Boundary terms in a cluster bound for the Kondo–Heisenberg model on the Tasaki square lattice at n = 1/3

Spin-½ electrons move on an infinite two-dimensional lattice with sites A, B and C in each cell. Each site i also has a localized spin ½, labelled i′. Each cell's bonds, with the far end's cell offset in brackets, are of two types:
  α (base): A–A(1,0), A–A(0,1), with t = 1, J′ = 1
  β (teeth): A–B, A–C, B–A(1,0), C–A(0,1), with t = 1.4, J′ = 1.96
Coordination numbers are 8 for A, and 2 for B and C.

  H = Σ_bonds [−t T_ij + J′ S_i′·S_j′] + Σ_sites J_K S_i·S_i′,

with T_ij = Σ_σ (c†_iσ c_jσ + h.c.), n_i = n_i↑ + n_i↓ and S_i the spin at i. Here J_K = 1.5. There are n = 1/3 electrons per site, or 1 per cell, and e is the ground-state energy per site.

Take the cluster A00 B00 C00 A01, with sites numbered 1 to 4 in that order. Sites are named by position, so B10 is site B of cell (1,0). Which equalities between the means of equivalent operators raise its lower bound on e most, starting from equal weights?

Bounds are rounded outwards (lower ones down, upper ones up). Gaps and percentages come from the printed numbers.

Averaging a ground state over the lattice's symmetries keeps its energy and gives equivalent terms equal means. The equivalent sites are B ~ C. So if a cluster operator h has the same total coefficient, for each type of term, as one cell of H − μ Σ n_i, then 3e − μ = ⟨h⟩, which is at least the lowest level λ of h over all sectors of particle number and Sᶻ. Each bound has its own best μ, and a cluster's means refer to a mixture of the lowest states of h with the right density. The cluster has the bonds α 14, β 12 13 34. Equal weights give
  h = −2 T_14 − (28/15)(T_12 + T_13 + T_34) + 0.75(S_1·S_1′ + S_4·S_4′) + 1.5(S_2·S_2′ + S_3·S_3′) + 2 S_1′·S_4′ + (196/75)(S_1′·S_2′ + S_1′·S_3′ + S_3′·S_4′) − μ[0.5(n_1 + n_4) + (n_2 + n_3)],
and e ≥ −3.5404 at μ ≈ −6.66. The largest sector has 346 states. Some of the means that should agree are (uncertified)
  T_12 0.441, T_13 0.840, T_34 0.756;
  S_1′·S_2′ −0.740, S_1′·S_3′ −0.082, S_3′·S_4′ −0.739;
  n_1 0.784, n_4 0.639;
  n_2 0.063, n_3 0.226.

Upper bounds come from trial states. Uncorrelated sites, filled at random so as to minimize just the on-site terms, have energy −0.375. A Fermi sea among frozen local spins (a net spin of 0.17 per site) gives e ≤ −1.9090. Separate strips holding 7/9 of the bonds, in matrix-product states of bond dimension 120, give e ≤ −2.0126. A gap is the distance from a lower bound to −2.0126, relative to the energy −0.375 + 2.0126 = 1.6376 gained over the uncorrelated sites.

If operators F and G are equivalent in the lattice, a multiple of F − G may be added to h, and the best one forces ⟨F⟩ = ⟨G⟩. We write Y_ij = Σ_σ (c†_iσ c_jσ + h.c.)(n_i,−σ − n_j,−σ)² and S_ij = ½ c†_i σ c_j + h.c. (σ being the Pauli matrices). For the five types of operator whose means disagree most, among simple ones on up to three orbitals, imposing just the most violated relation gives
  S_1′·S_3′ − S_1′·S_2′, with mean 0.658: e ≥ −3.3696;
  n_4 S_1′·S_3′ − n_1 S_3′·S_4′, with mean 0.529: e ≥ −3.4063;
  n_1 S_1′·S_3′ − n_1 S_1′·S_2′, with mean 0.516: e ≥ −3.4154;
  T_13 − T_12, with mean 0.399: e ≥ −3.4851;
  Y_13 − Y_12, with mean 0.229: e ≥ −3.5063.
Each step below makes such trials and keeps the best, reoptimizing all coefficients. An arrow is a translation, and ~ another symmetry.
step | F | G | their sites | ⟨F⟩, ⟨G⟩ before | both after | lower bound | its rise as a share of the starting gap
1 | S_1′·S_3′ | S_1′·S_2′ | A00 C00 ~ A00 B00 | −0.082, −0.740 | −0.495 | −3.3696 | 11%
2 | T_13 | T_12 | A00 C00 ~ A00 B00 | 0.836, 0.440 | 0.680 | −3.3149 | 3.6%
3 | n_1 | n_4 | A00 → A01 | 0.825, 0.609 | 0.723 | −3.3008 | 0.9%
4 | S_1·S_1′ | S_4·S_4′ | A00 → A01 | −0.028, −0.073 | −0.039 | −3.2982 | 0.2%
5 | S_1·S_2′ | S_3′·S_4 | A00 B00 ~ C00 A01 | 0.031, 0.012 | 0.013 | −3.2967 | 0.1%
6 | S_4′·S_14 | S_1′·S_14 | A01 A00 ~ A00 A01 | −0.030, −0.037 | −0.029 | −3.2963 | 0.03%
7 | S_3′·S_13 | S_2′·S_12 | C00 A00 ~ B00 A00 | −0.011, −0.020 | −0.014 | −3.2962 | 0.01%

Steps 5, 6 and 7 bring in operators that h did not contain. Rounded to three decimals, the final certificate, at μ = −6.447, adds to h
  1.303(S_1′·S_3′ − S_1′·S_2′) + 0.934(T_13 − T_12) + 0.42(n_1 − n_4) + 0.943(S_1·S_1′ − S_4·S_4′) + 0.832(S_1·S_2′ − S_3′·S_4) + 0.308(S_4′·S_14 − S_1′·S_14) + 0.108(S_3′·S_13 − S_2′·S_12).
With 0, 1, 2, … electrons the lowest levels are about −3.420, −3.442, −3.441, 0.10, 3.88, 10.95, 18.37, 26.23, 35.26. The proved minimum gives e ≥ [−3.4416 − 6.447]/3 = −3.2962.

Optimizing the weights of H's terms imposes 8 relations and gives −3.2969. Whole families (on any orbitals, primed or not), with d_i = n_i↑ n_i↓, P_ij = c†_i↑ c†_i↓ c_j↓ c_j↑ + h.c., X_ij = Σ_σ (c†_iσ c_jσ + h.c.) n_i,−σ and R_kij = c†_k↑ c†_k↓ (c_i↓ c_j↑ + c_j↓ c_i↑) + h.c., add to that:
family | more relations | lower bound | share of that gap closed
+ S_i·S_j | 8 | −3.2959 | 0.1%
+ S_k·S_ij | 10 | −3.2959 | 0.1%
+ the families on up to two orbitals together | 30 | −3.2959 | 0.1%
+ the families on up to three orbitals together | 102 | −3.2959 | 0.1%
The single families' largest mismatches at the optimized weights are S_1′·S_4 0.001 against S_1·S_4′ −0.016; S_1′·S_14 −0.030 against S_4′·S_14 −0.048.
The families n_k S_i·S_j, d_i, n_i n_j, P_ij, X_ij, Y_ij, n_i d_j, d_i d_j, n_k T_ij, R_kij, d_k T_ij and d_k S_i·S_j, with 84 relations in all, gain next to nothing alone and have no row. The last row took 0.2 s from a warm start, and the seven chosen relations reach 99.9% of its gain over their starting point.

The gap 1.2833 of the best bound splits among the terms of H by the difference of their uncertified means:
term | coefficient per site | mean in the bound | in the best trial state | part of the gap
S_i·S_i′ on A | 0.5 | −0.0248 | −0.0372 | −0.0062
S_i·S_i′ on B and C | 1 | −0.0095 | −0.0269 | −0.0174
T_ij on α bonds | −2/3 | 1.4425 | 0.3672 | 0.7169
S_i′·S_j′ on α bonds | 2/3 | 0.2489 | 0.0697 | −0.1195
T_ij on β bonds | −28/15 | 0.6300 | 0.5165 | 0.2119
S_i′·S_j′ on β bonds | 196/75 | −0.4983 | −0.3079 | 0.4976

Result: −3.2959 ≤ e ≤ −2.0126, a gap of 78%. The lower bound comes from adding the family S_i·S_j, by a separate certificate that is not shown. The best mean-field energy found, −1.9090, is too high by 0.1036 to 1.3869.